An exciton moving across a magnetic field

An electron and a hole with mass ratio m_h/m_e = 3 have pseudomomentum K = 1 across a field B = 1, which puts their guiding centres K/B = 1 apart. In units with reduced mass and Coulomb coupling 1, their relative motion has H = ½(p + A)² + 0.09375(x − 1)² + 0.09375y² − 1/r, with A = (−0.25y, 0.25x, 0). Enclose E, the second level with even parity under z → −z, in the 3D continuum.

Bounds, including intermediate ones, are rounded outwards (lower ones down, upper ones up). Gaps and percentages come from the printed numbers.

Expanded, H = H₀ − 1/r with H₀ = ½p² + 0.125ρ² − 0.1875x + 0.25L_z + 0.09375, where ρ² = x² + y². Its normal modes have Ω⁴ − 0.625Ω² + 9/256 = 0, or Ω = 0.25 and 0.75, and motion along z is free. So its spectrum in the sector starts at E₀ = 0.5.

Giving 0.23p² to the attraction puts its level n = 2 at −0.125/0.46. Then H₀ − 0.23p² has Ω⁴ − 0.395Ω² + 0.005256 = 0, or Ω = 0.1174 and 0.6174; and a classical minimum of −69/1856, so it's at least 0.3302. Together, E ≥ 0.0584.

To prove E ≥ ε, show that H − ε has at most one negative eigenvalue. For a share t of the kinetic energy, write H − ε = [t(p² + λ²)/2 − 1/r] + W. The bracket is diagonal in the Sturmians, which are Coulomb functions with the common exponent λ and ⟨1/r⟩ = 1. Its entries are tλn − 1, with n = radial nodes + ℓ + 1, so only the first few are negative. If W ≥ 0, then W ≥ WP(PWP)⁻¹PW for any projector P (Aronszajn), and with P on a few Sturmians that leaves a finite matrix.

Now P takes all Sturmians with n ≤ N. The upper bound is Rayleigh–Ritz's in the same shells, with its own λ, and both are checked in interval arithmetic.
N | functions | λ | t | lower | upper | gap/binding | seconds, given λ
2 | 4 | 1.4 | 0.28 | 0.13 | 0.48 | 1.6 | 0.02
3 | 10 | 1.2 | 0.3 | 0.186 | 0.371 | 0.83 | 0.02
5 | 35 | 1.5 | 0.176 | 0.245 | 0.296 | 0.23 | 0.04
7 | 84 | 1.5 | 0.163 | 0.267 | 0.2827 | 0.071 | 0.08
10 | 220 | 2 | 0.097 | 0.2759 | 0.27828 | 0.011 | 0.2
14 | 560 | 2 | 0.097 | 0.27734 | 0.27758 | 0.0011 | 1
The binding energy obeys 0.22242 ≤ E₀ − E ≤ 0.22266, and relative gaps use its lower end. The earlier lower bound falls short of the best upper one by 98.5% (shared kinetic energy).

Keeping only the lowest angular momenta, at N = 10 and the same λ, with t searched afresh:
max ℓ | its weight in ψ at N = 14 (uncertified) | lower | upper
0 | 0.1285 | −0.11 | 0.87
1 | 0.5854 | 0.08 | 0.40
2 | 0.1671 | 0.192 | 0.328
3 | 0.0741 | 0.230 | 0.299
4 | 0.0242 | 0.258 | 0.290

The best Ritz function's moments (uncertified) are ⟨1/r⟩ ≈ 0.519, ⟨x²⟩ ≈ 2.60, ⟨y²⟩ ≈ 1.36, ⟨z²⟩ ≈ 4.61, ⟨x⟩ ≈ 1.06 and ⟨L_z⟩ ≈ −0.986.

Other levels, bounded the same way:
sector | level | lower | upper | level − E ≥ | ≤
odd in z | 1 | 0.26079 | 0.26154 | −0.01679 | −0.01580
even in z | 1 | −0.26099 | −0.26095 | −0.53857 | −0.53829

Varying K/B, which leaves E₀ the same:
K/B | binding at least | at most
0.1 | 0.20694 | 0.20704
0.6 | 0.21549 | 0.21597
1 | 0.22242 | 0.22266
1.3 | 0.22402 | 0.22496